Choosing N-representability conditions beyond P, Q and G: 8 electrons in 8 orbitals of ethanethiol with its C1–H6 bond stretched to 1.80 Å

Ethanethiol (C₂H₆S, SMILES CCS, with its heavy atoms numbered from the left), with its C1–H6 bond stretched from 1.09 to 1.80 Å. Bond lengths in Å: C1–C2 1.52; C2–S 1.83; C1–H4 1.09. We keep 8 electrons in 8 localized RHF/cc-pVDZ orbitals, and freeze the other 26. Filled in the mean field: 1 = σ(C1–C2), 2 = σ(C2–S), 3 = σ(C1–H4), 4 = σ(C1–H6). Empty: 5 = σ*(C2–S), 6 = σ*(C1–H6), 7 = σ*(C1–C2), 8 = σ*(C1–H4).

H = Σ h_pq E_pq + ½ Σ (pq|rs)(E_pq E_rs − δ_qr E_ps), where E_pq = a_p†a_q + b_p†b_q, and a and b annihilate up and down electrons. Our bounds are for this finite model, defined by these rounded integrals, with h_pq = h_qp, (pq|rs) = (qp|rs) = (rs|pq) and all others zero. Repulsion integrals under 15 were replaced by their mean field. All energies are in millihartree.
h11 = −3684, h22 = −2926, h33 = −3324, h44 = −2658, h55 = −2180, h66 = −2572, h77 = −2724, h88 = −2435, h12 = −117, h13 = −157, h14 = −70, h15 = −49, h16 = −44, h17 = −147, h18 = −55, h23 = −24, h24 = −13, h25 = −352, h27 = 83, h34 = −71, h36 = −46, h37 = −101, h38 = −342, h46 = −473, h47 = −86, h48 = −51, h56 = −25, h57 = 20, h58 = −36, h67 = 21, h68 = 14, h78 = −5
(11|11) = 708, (11|22) = 376, (11|33) = 405, (11|44) = 332, (11|55) = 384, (11|66) = 388, (11|77) = 632, (11|88) = 409, (22|22) = 609, (22|33) = 233, (22|44) = 208, (22|55) = 520, (22|66) = 219, (22|77) = 380, (22|88) = 228, (33|33) = 706, (33|44) = 336, (33|55) = 227, (33|66) = 394, (33|77) = 412, (33|88) = 638, (44|44) = 490, (44|55) = 203, (44|66) = 486, (44|77) = 329, (44|88) = 333, (55|55) = 502, (55|66) = 216, (55|77) = 392, (55|88) = 224, (66|66) = 528, (66|77) = 390, (66|88) = 392, (77|77) = 618, (77|88) = 415, (88|88) = 632
(13|13) = 15, (15|15) = 17, (16|16) = 19, (17|17) = 150, (18|18) = 18, (25|25) = 127, (27|27) = 15, (34|34) = 15, (36|36) = 23, (37|37) = 20, (38|38) = 152, (46|46) = 156, (57|57) = 22, (67|67) = 22, (68|68) = 21, (78|78) = 21
(11|13) = 16, (11|25) = 106, (11|27) = −25, (11|37) = 32, (11|38) = 91, (11|46) = 114, (11|47) = 26, (11|68) = −25, (22|12) = 21, (22|15) = 25, (22|17) = −80, (22|25) = 34, (22|37) = 18, (22|38) = 19, (22|46) = 32, (22|47) = 17, (33|13) = 21, (33|17) = 93, (33|18) = 28, (33|25) = 30, (33|27) = −16, (33|46) = 117, (33|48) = 26, (33|67) = −27, (44|14) = 20, (44|16) = 22, (44|17) = 61, (44|25) = 23, (44|34) = 21, (44|36) = 23, (44|38) = 61, (44|46) = −20, (55|15) = 15, (55|17) = −90, (55|25) = 52, (55|37) = 18, (55|38) = 21, (55|46) = 34, (55|47) = 17, (66|14) = 17, (66|16) = 17, (66|17) = 86, (66|25) = 31, (66|34) = 17, (66|36) = 18, (66|38) = 89, (66|46) = 17, (66|78) = −15, (77|25) = 112, (77|27) = −18, (77|37) = 23, (77|38) = 96, (77|46) = 115, (77|47) = 21, (77|68) = −20, (88|17) = 97, (88|18) = 19, (88|25) = 31, (88|27) = −16, (88|46) = 118, (88|48) = 21, (88|67) = −21
(14|16) = 15, (15|57) = −17, (16|67) = 18, (17|25) = −44, (17|38) = 40, (17|46) = 42, (18|78) = 17, (27|57) = 16, (34|36) = 18, (36|68) = 18, (37|78) = 17, (38|46) = 42

How cheaply can we bound the energy E of the lowest singlet to within 0.5? The variational 2-RDM (two-electron reduced density matrix) lower bound, or bootstrap, is a semidefinite program. Its unknowns are the one- and two-body moments (expectation values), and it minimizes ⟨H⟩ under conditions that the true state meets. The moments that it finds, the minimizer, need not be those of any state. They can be taken real, and averaged over spin rotations. We start with the sum rules ⟨N⟩ = 8, ⟨E_pq N⟩ = 8⟨E_pq⟩ and ⟨S²⟩ = 0, and with ⟨O†O⟩ ≥ 0 for every O that removes two electrons (the P condition), adds two (Q) or moves one (G). At each step we try further conditions, going on to larger ones, up to a limit, if none gains much. We shortlist them by their results, and from that list keep the cheapest that meets the target, or else the cheapest that gains at least three quarters as much as the best.

For orbital 1, say, α1 = a1†a1, β1 = b1†b1, α1′ = 1 − α1, n1 = E11, m1 = 2 − n1, S1 is its spin, and z1, s1 and d1 project on zero, single and double occupation. A configuration lists the number of electrons in each orbital. The upper bound comes from a trial state, here the lowest singlet eigenvector, at −15255.44. Its main configurations, with their weights rounded down, are 22220000 92.5%, 22200200 4.5%, 20222000 0.79%, 22020002 0.68%, 02220020 0.56%, 11221010 0.15%. Numbers are computed in floating point unless they are called proved. Proved bounds are rounded outwards. Unproved energies and gains can be off by 1 in their last digit, as we round them so that they add up. Working uses the printed numbers, an expectation value given without working uses the unrounded moments, and a 0 may be a small number rounded.

Step 1. P, Q and G give −15259.32, which leaves a gap of 3.88. We show a few of the moments, rounded, in units of 10⁻⁴. We mostly pick ones that differ a lot from the trial state's, or that a test below depends on.
moment | meaning | trial state | minimizer
d5 | σ*(C2–S) doubly occupied | 87 | 93
m2n5 | holes in σ(C2–S) times electrons in σ*(C2–S) | 361 | 380
m3m4 | holes in σ(C1–H4) times holes in σ(C1–H6) | 34 | 267
m3n6 | holes in σ(C1–H4) times electrons in σ*(C1–H6) | 41 | 262
n5n6 | electrons in σ*(C2–S) times electrons in σ*(C1–H6) | 20 | 131
S3·S5 | spin correlation of σ(C1–H4) and σ*(C2–S) | 0 | 11
E83² | a pair from σ(C1–H4) to σ*(C1–H4) | −1709 | −1782
Against the trial state, the minimizer changes the terms of H that move no electrons by +6.2. Among the others, it saves most on moving a pair from σ(C1–H4) to σ*(C1–H4) (−1.1), then a pair from σ(C1–H4) to σ*(C1–H6) (−0.8), then two electrons from σ(C1–C2) and σ(C1–H6) to σ*(C1–H6) and σ*(C1–C2) (−0.8).
With K = n5 + n6 + n7 + n8 electrons excited, ⟨K(K − 1)⟩/⟨K⟩ would be 1 for double excitations alone. It is 1.08 in the trial state and 1.81 in the minimizer, whose excitations come in larger bunches.

Erdahl's T1 condition is ⟨O†O + OO†⟩ ≥ 0 for any sum O of products of three annihilators. The three-body terms cancel. T2 is like T1, but for products of a creator followed by two annihilators. The negative eigenvalues of the whole T1 matrix, over spin orbitals, add up to −2210 in those units, with most weight on products of the orbitals 368 (9%), 167 (7%), 245 (7%) and 147 (4%). Those of T2 add up to −9824, led by 4†38 (3%), 6†48 (3%), 4†36 (3%) and 4†17 (2%).

To find the numbered tests, we scan thousands of simple inequalities at the minimizer, and pick a few that it breaks, favouring short ones with a large estimated gain. For contrast, we sometimes add one that it meets.

(1) Let T = S2 + S3 + S7, the spin of σ(C2–S), σ(C1–H4) and σ*(C1–C2), and X = s7 − s2 − s3. If just 7 is singly occupied, X = 1 and a spin is left over, so T² ≥ ¾. Otherwise X ≤ 0. So T² ≥ ¾X.
⟨T² − ¾X⟩ = ⟨(3/2) s2 + (3/2) s3 + 2 S2·S3 + 2 S2·S7 + 2 S3·S7⟩ = (3/2)(18) + (3/2)(21) + 2(−10) + 2(−3) + 2(−3) = 26.5, so it holds. The trial state gives 69.

(2) An odd number of electrons in σ(C2–S), σ*(C2–S) and σ*(C1–H6) leaves a net spin. With Y = m2 − n5 + n6 − 1 and T = S2 + S5 + S6, Y + 2Tz is odd, so its square is at least 1, and averaging over rotations gives 3Y² + 4T² ≥ 3.
⟨Y²⟩ = ⟨1 − m2 + 3 n5 − n6 + 2 z2 + 2 d5 + 2 d6 − 2 m2n5 + 2 m2n6 − 2 n5n6⟩ = 10000 − 200 + 3(206) − 1016 + 2(91) + 2(93) + 2(496) − 2(380) + 2(46) − 2(131) = 9832
⟨T²⟩ = ⟨¾ s2 + ¾ s5 + ¾ s6 + 2 S2·S5 + 2 S2·S6 + 2 S5·S6⟩ = ¾(18) + ¾(21) + ¾(25) + 2(−12) + 2(7) + 2(−9) = 20
⟨3Y² + 4T² − 3⟩ = 3(9832) + 4(20) − 30000 = −424, which is impossible. The trial state gives 38.

(3) The spin of σ(C1–H4) can couple to σ*(C2–S) only while that holds one electron, and S3·S5 is −¾ in a singlet and ¼ in a triplet. So S3·S5 ≤ ¼ s5.
⟨¼ s5 − S3·S5⟩ = ¼(21) − 11 = −5.75, which is impossible. The trial state gives 4.5. Mixing in 5.75/10.25 ≈ 56% of the trial state would repair it, so alone it can close at most that much of the gap.

T2′ extends T2 by letting each of its two squares add its own single annihilators, on any of the same orbitals, to O. Braces limit O to some orbitals. Three sets in braces give the orbitals for each of O's three factors. Doublet or quartet limits O to that spin. We can ask that a few orbitals have a positive reduced density matrix, with only the electron numbers and spins that the other orbitals can complete. Its higher moments are new unknowns, shared with any other condition on those orbitals.
A condition's cost is its number of Lagrange multipliers: one for an equation or inequality, and r(r + 1)/2 for each spin block with r rows, which makes 6304 for P, Q and G. Its least eigenvalue is that of its matrix at the current minimizer, in the moments' units, with a row for each distinct product of operators. Its gain is the rise in the bound when we add it and solve again. A density matrix has a row for each allowed state. Higher moments are chosen to make the least eigenvalue as large as possible, even where kept conditions share them.
To search for good orbitals for a type of condition, we estimate the gains of many choices, solve with up to three of the most promising, and list the best. Other candidates may just take the orbitals of a numbered test. In all we solve with 13 conditions, and list 8.
condition | cost | least eigenvalue | gain
(3) alone | 1 | – | 0.01
(3) for every choice of orbitals | 56 | – | 0.02
density matrix of {2,5,6} | 105 | −1.6 | 0.09
T1 on {3,4,6,7,8} | 875 | −65 | 1.18
density matrix of {4,6,7,8} | 945 | −1.9 | 0.84
quartet T2 on {3,4,6,7,8} | 1275 | −65 | 1.19
T2 on {3,4,6,8}†{7,8}{3,4,6} | 1476 | −54 | 0.56
T2′ on {3,7,8}†{3,4,6}{4,6,8} | 1549 | −55 | 0.73
We keep T1 on {3,4,6,7,8}, and the gap falls to 2.70.

Step 2.
moment | meaning | trial state | minimizer
m1m4 | holes in σ(C1–C2) times holes in σ(C1–H6) | 32 | 162
m1n6 | holes in σ(C1–C2) times electrons in σ*(C1–H6) | 37 | 183
m4n5 | holes in σ(C1–H6) times electrons in σ*(C2–S) | 20 | 134
n5n6 | electrons in σ*(C2–S) times electrons in σ*(C1–H6) | 20 | 134
E71E64 | electrons from σ(C1–C2) to σ*(C1–C2) and from σ(C1–H6) to σ*(C1–H6) | −719 | −826
⟨K(K − 1)⟩/⟨K⟩ is 1.51, against 1.08 in the trial state.

The negative eigenvalues of T1 add up to −1421, led by 167 (10%), 245 (9%), 146 (5%) and 257 (4%). Those of T2 add up to −6135, led by 4†17 (3%), 6†25 (3%), 6†46 (2%) and 1†46 (2%).

(4) This tests the amplitude for moving an electron from σ*(C1–H6) to σ*(C1–H4) with the T2 operators u = b6†a2a5 and v = b8†a2a5, writing (u,v) for ⟨u†v + vu†⟩.
(u,u) = ⟨α2α5β6′ + α2′α5′β6⟩ = ⟨½ n5 − ¼ m2n5 + ¼ m2n6 − ¼ n5n6 + ⅓ S2·S5 + ⅓ S2·S6 + ⅓ S5·S6⟩ = ½(207) − ¼(380) + ¼(64) − ¼(134) + ⅓(−12) + ⅓(11) + ⅓(−14) = −14, which is already impossible
(v,v) = ⟨α2α5β8′ + α2′α5′β8⟩ = ⟨½ n5 − ¼ m2n5 + ¼ m2n8 − ¼ n5n8 + ⅓ S2·S5 + ⅓ S2·S8 + ⅓ S5·S8⟩ = ½(207) − ¼(380) + ¼(49) − ¼(51) + ⅓(−12) + ⅓(10) + ⅓(−10) = 4
(u,v) = ⟨b8†b6α2′ − b8†b6α5⟩ = ⟨⅓ E86m2 − ⅓ E86n5 − ⅙ E82E26 − ⅙ E56E85⟩ = ⅓(−2) − ⅓(−21) − ⅙(0) − ⅙(7) ≈ 5.2
For O = 2u − v, (O,O) = 4(−14) + 4 − 4(5.2) ≈ −73, which is impossible. The trial state gives 8.2.

(5) An odd number of electrons in σ(C2–S), σ(C1–H6) and σ*(C2–S) leaves a net spin. With Y = m2 + m4 − n5 − 1 and T = S2 + S4 + S5, Y + 2Tz is odd, so 3Y² + 4T² ≥ 3.
⟨Y²⟩ = ⟨1 − m2 − m4 + 3 n5 + 2 z2 + 2 z4 + 2 d5 + 2 m2m4 − 2 m2n5 − 2 m4n5⟩ = 10000 − 200 − 1000 + 3(207) + 2(91) + 2(481) + 2(93) + 2(62) − 2(380) − 2(134) = 9847
⟨T²⟩ = ⟨¾ s2 + ¾ s4 + ¾ s5 + 2 S2·S4 + 2 S2·S5 + 2 S4·S5⟩ = ¾(17) + ¾(38) + ¾(21) + 2(−9) + 2(−12) + 2(8) = 31
⟨3Y² + 4T² − 3⟩ = 3(9847) + 4(31) − 30000 = −335, which is impossible. The trial state gives 36.

We solve with 15 conditions, and list 10.
condition | cost | least eigenvalue | gain
(4) alone | 1 | – | 0.07
T2 on {6,8}†{2}{5} | 13 | −21 | 0.08
(5) for every choice of orbitals | 56 | – | 0.05
density matrix of {2,4,5} | 105 | −1.1 | 0.06
T1 on {1,7}{5,7}{2,5,6} | 218 | −18 | 0.18
T2′ on {1,2,6,7}†{5}{1,2,5} | 501 | −22 | 0.25
T2 on {1,2,6,7,8}†{1,2}{2,5} | 750 | −23 | 0.29
T1 on {1,2,5,6,7} | 875 | −20 | 0.58
quartet T2 on {1,3,4,6,7} | 1275 | −27 | 0.57
quartet T2 on {3,4,6,7,8} | 1275 | −12 | 0.15
The last addition has cut the gain of quartet T2 on {3,4,6,7,8} from 1.19 to 0.15. We keep T1 on {1,2,5,6,7}, and the gap falls to 2.12.

Step 3.
moment | meaning | trial state | minimizer
m1m4 | holes in σ(C1–C2) times holes in σ(C1–H6) | 32 | 133
m1n6 | holes in σ(C1–C2) times electrons in σ*(C1–H6) | 37 | 150
n5n6 | electrons in σ*(C2–S) times electrons in σ*(C1–H6) | 20 | 67
E86n5 | an electron from σ*(C1–H6) to σ*(C1–H4), times electrons in σ*(C2–S) | 1 | −24
E71E64 | electrons from σ(C1–C2) to σ*(C1–C2) and from σ(C1–H6) to σ*(C1–H6) | −719 | −818
⟨K(K − 1)⟩/⟨K⟩ is 1.38, against 1.08 in the trial state.

The negative eigenvalues of T1 add up to −964, led by 167 (6%), 146 (6%), 245 (5%) and 368 (5%). Those of T2 add up to −3939, led by 4†17 (3%), 6†46 (2%), 1†46 (2%) and 7†46 (2%).

(6) This tests the amplitude for moving an electron from σ*(C1–H6) to σ*(C1–H4) with the T2 operators u = b6†a2a5, v = b8†a2a5 and w = b6†a2a6.
(u,u) = ⟨α2α5β6′ + α2′α5′β6⟩ = ⟨½ n5 − ¼ m2n5 + ¼ m2n6 − ¼ n5n6 + ⅓ S2·S5 + ⅓ S2·S6 + ⅓ S5·S6⟩ = −2, which is already impossible
(v,v) = ⟨α2α5β8′ + α2′α5′β8⟩ = ⟨½ n5 − ¼ m2n5 + ¼ m2n8 − ¼ n5n8 + ⅓ S2·S5 + ⅓ S2·S8 + ⅓ S5·S8⟩ = 3
(w,w) = ⟨α2α6β6′ + α2′α6′β6⟩ = ⟨½ n6 − d6 + ⅔ S2·S6⟩ = 21
(u,v) = ⟨b8†b6α2′ − b8†b6α5⟩ = ⟨⅓ E86m2 − ⅓ E86n5 − ⅙ E82E26 − ⅙ E56E85⟩ = 7
(u,w) = ⟨a6†a5 − a6†a5α2′ − a6†a5β6⟩ = ⟨½ E65 − ½ E65n6 − ⅙ E65m2 − ⅙ E62E25⟩ = 3
(v,w) = ⟨−a6†b8†b6a5⟩ = ⟨−⅙ E85n6 − ⅓ E65E86⟩ = −3
For O = 7u − 5v − w, (O,O) = 49(−2) + 25(3) + 21 − 70(7) − 14(3) + 10(−3) = −564, which is impossible. The trial state gives 133.

A triangle inequality says that the probabilities of an occupation pattern on three spin orbitals and of its opposite have a nonnegative sum.
We solve with 19 conditions, and list 12.
condition | cost | least eigenvalue | gain
T2 on {6,8}†{2}{5,6} | 46 | −8.5 | 0.07
T1 on {1,6}{4,7}{3,6,7,8} | 484 | −13 | 0.21
density matrix of {1,4,6,7} | 945 | −0.57 | 0.31
density matrix of {2,5,6,8} | 945 | −0.28 | 0.10
all triangle inequalities | 1120 | −2.0 | 0.01
quartet T2 on {1,3,4,7,8} | 1275 | −14 | 0.33
T2′ on {1,4,6}†{1,6,7}{1,4,6,7} | 1602 | −24 | 0.18
T2 on {1,4,7}†{1,2,4}{4,6,7} | 1626 | −12 | 0.12
density matrices of {1,3,7,8} and {1,4,6,7} | 1890 | −0.57 | 0.62
T1 on {1,3,4,6,7,8} | 2695 | −27 | 0.83
T2 on {1,4,6,7}†{1,4,6}{4,6,7,8} | 3906 | −22 | 0.27
quartet T2 on {1,3,4,6,7,8} | 4095 | −22 | 0.77
We keep T1 on {1,3,4,6,7,8}, and the gap falls to 1.29.

Step 4.
moment | meaning | trial state | minimizer
m1m3 | holes in σ(C1–C2) times holes in σ(C1–H4) | 15 | 47
m4n5 | holes in σ(C1–H6) times electrons in σ*(C2–S) | 20 | 59
n5n8 | electrons in σ*(C2–S) times electrons in σ*(C1–H4) | 4 | 33
E71E64 | electrons from σ(C1–C2) to σ*(C1–C2) and from σ(C1–H6) to σ*(C1–H6) | −719 | −791
E83E64 | electrons from σ(C1–H4) to σ*(C1–H4) and from σ(C1–H6) to σ*(C1–H6) | −735 | −794
Against the trial state, the minimizer changes the terms of H that move no electrons by +3.08. Among the others, it saves most on moving two electrons from σ(C1–C2) and σ(C1–H6) to σ*(C1–H6) and σ*(C1–C2) (−0.61), then two electrons from σ(C1–H4) and σ(C1–H6) to σ*(C1–H6) and σ*(C1–H4) (−0.50), then a pair from σ(C1–H6) to σ*(C1–H6) (−0.39).
⟨K(K − 1)⟩/⟨K⟩ is 1.25, against 1.08 in the trial state.

The negative eigenvalues of T1 add up to −471, led by 238 (7%), 245 (7%), 456 (6%) and 235 (5%). Those of T2 add up to −1815, led by 6†46 (3%), 5†38 (3%), 4†46 (2%) and 2†46 (2%).

We solve with 13 conditions, and list 8.
condition | cost | least eigenvalue | gain
density matrix of {1,2,5,7} | 945 | −0.08 | 0.06
T2 on {2,3,4,6,7,8}†{2}{3,4,5,6,8} | 2295 | −10 | 0.04
T2′ on {4,5,6,8}†{3,4,6}{5,6,8} | 3609 | −10 | 0.02
T2 on {2,3,4,5,6,7,8}†{2,5}{1,3,5,8} | 6790 | −7.2 | 0.04
T1 on {1,2,3,4,5,6,8} | 6958 | −12 | 0.11
T2′ on {2,3,5,6,8} | 10455 | −13 | 0.05
all of T1 | 15792 | −13 | 0.40
T2′ on {2,3,4,5,6,7,8}†{5,6,8}{2,3,4,5,6} | 22876 | −23 | 0.08
We keep all of T1, and the gap falls to 0.89.

Step 5.
moment | meaning | trial state | minimizer
m3n5 | holes in σ(C1–H4) times electrons in σ*(C2–S) | 4 | 32
n5n6 | electrons in σ*(C2–S) times electrons in σ*(C1–H6) | 20 | 50
n5n8 | electrons in σ*(C2–S) times electrons in σ*(C1–H4) | 4 | 30
E71E64 | electrons from σ(C1–C2) to σ*(C1–C2) and from σ(C1–H6) to σ*(C1–H6) | −719 | −789
E83E64 | electrons from σ(C1–H4) to σ*(C1–H4) and from σ(C1–H6) to σ*(C1–H6) | −735 | −791

The whole T1 matrix has hardly any negative part. The negative eigenvalues of T2 add up to −255, led by 6†46 (12%), 4†46 (9%), 8†38 (4%) and 6†66 (3%).

We solve with 5 conditions, and list 4.
condition | cost | least eigenvalue | gain
density matrix of {1,2,5,7} | 945 | −0.03 | 0.02
T1 on {1,2,3,4,5,6,8} | 6958 | 0.03 | 0.00
T2′ on {1,3,4,6,7,8}†{4,6,7,8}{1,3,4,6,8} | 23271 | −14 | 0.29
quartet T2 | 25200 | −1.4 | 0.07
We keep T2′ on {1,3,4,6,7,8}†{4,6,7,8}{1,3,4,6,8}, and the gap falls to 0.60.

Step 6.
moment | meaning | trial state | minimizer
m3n5 | holes in σ(C1–H4) times electrons in σ*(C2–S) | 4 | 27
n5n6 | electrons in σ*(C2–S) times electrons in σ*(C1–H6) | 20 | 43
n5n8 | electrons in σ*(C2–S) times electrons in σ*(C1–H4) | 4 | 24
E71E52 | electrons from σ(C1–C2) to σ*(C1–C2) and from σ(C2–S) to σ*(C2–S) | 809 | 847
E71E64 | electrons from σ(C1–C2) to σ*(C1–C2) and from σ(C1–H6) to σ*(C1–H6) | −719 | −750

The negative eigenvalues of T2 add up to −163, led by 6†46 (9%), 4†46 (6%), 5†25 (6%) and 2†25 (4%).

We solve with 5 conditions, and list 4.
condition | cost | least eigenvalue | gain
density matrix of {1,2,5,7} | 945 | −0.04 | 0.01
T2 on {1,2,5,6,7}†{2,5,7}{1,2,5,6} | 6085 | −0.95 | 0.00
quartet T2 | 25200 | −1.3 | 0.03
T2 on {1,2,3,4,5,6,7,8}†{2,5,6,7}{1,2,3,4,5,6,7} | 61800 | −5.5 | 0.05
We keep T2 on {1,2,3,4,5,6,7,8}†{2,5,6,7}{1,2,3,4,5,6,7}, and the gap falls to 0.55.

Step 7.
moment | meaning | trial state | minimizer
m1m3 | holes in σ(C1–C2) times holes in σ(C1–H4) | 15 | 25
m3n5 | holes in σ(C1–H4) times electrons in σ*(C2–S) | 4 | 13
m3n7 | holes in σ(C1–H4) times electrons in σ*(C1–C2) | 18 | 25
E71E52 | electrons from σ(C1–C2) to σ*(C1–C2) and from σ(C2–S) to σ*(C2–S) | 809 | 841
E71E64 | electrons from σ(C1–C2) to σ*(C1–C2) and from σ(C1–H6) to σ*(C1–H6) | −719 | −748
Against the trial state, the minimizer changes the terms of H that move no electrons by +1.33. Among the others, it saves most on moving two electrons from σ(C1–C2) and σ(C2–S) to σ*(C2–S) and σ*(C1–C2) (−0.28), then two electrons from σ(C1–C2) and σ(C1–H6) to σ*(C1–H6) and σ*(C1–C2) (−0.24), then a pair from σ(C1–C2) to σ*(C1–C2) (−0.17).

The negative eigenvalues of T2 add up to −67, led by 6†46 (14%), 4†46 (8%), 8†38 (5%) and 7†17 (5%).

condition | cost | least eigenvalue | gain
all triangle inequalities | 1120 | 0.26 | 0.00
quartet T2 | 25200 | −0.51 | 0.02
T2 on {1,2,3,4,6,7,8}†{1,3,4,6,7,8}{1,4,5,6,7,8} | 65163 | −3.0 | 0.11
We keep T2 on {1,2,3,4,6,7,8}†{1,3,4,6,7,8}{1,4,5,6,7,8}, and the gap falls to 0.44.

These seven additions cost 170471, and meet the target. Leaving out each addition in turn would lose 0.00, 0.00, 0.00, 0.08, 0.02, 0.04 and 0.11. So T2 on {1,2,3,4,5,6,7,8}†{2,5,6,7}{1,2,3,4,5,6,7}, the costliest that the target can spare, could now be dropped, which would save 61800 and leave a gap of 0.48. For comparison, P, Q and G would leave 0.89 with all of T1 at a cost of 15792, or 0.11 with all of T2′ at a cost of 164856.

For the conditions that we kept, the Lagrange multipliers write H as a constant plus terms with nonnegative expectation values (a sum-of-squares certificate, too long to print). Rounding them and the trial state, checking in exact arithmetic and rounding the result outwards proves −15255.88 ≤ E ≤ −15255.43.
Evaluating the certificate in the trial state shows where the remaining gap is, rounded so as to add up: 0.02 in P, 0.01 in Q, 0.18 in G, 0.05 in all of T1, 0.03 in T2′ on {1,3,4,6,7,8}†{4,6,7,8}{1,3,4,6,8}, 0.04 in T2 on {1,2,3,4,5,6,7,8}†{2,5,6,7}{1,2,3,4,5,6,7} and 0.11 in T2 on {1,2,3,4,6,7,8}†{1,3,4,6,7,8}{1,4,5,6,7,8}. The other conditions have under 0.01 each.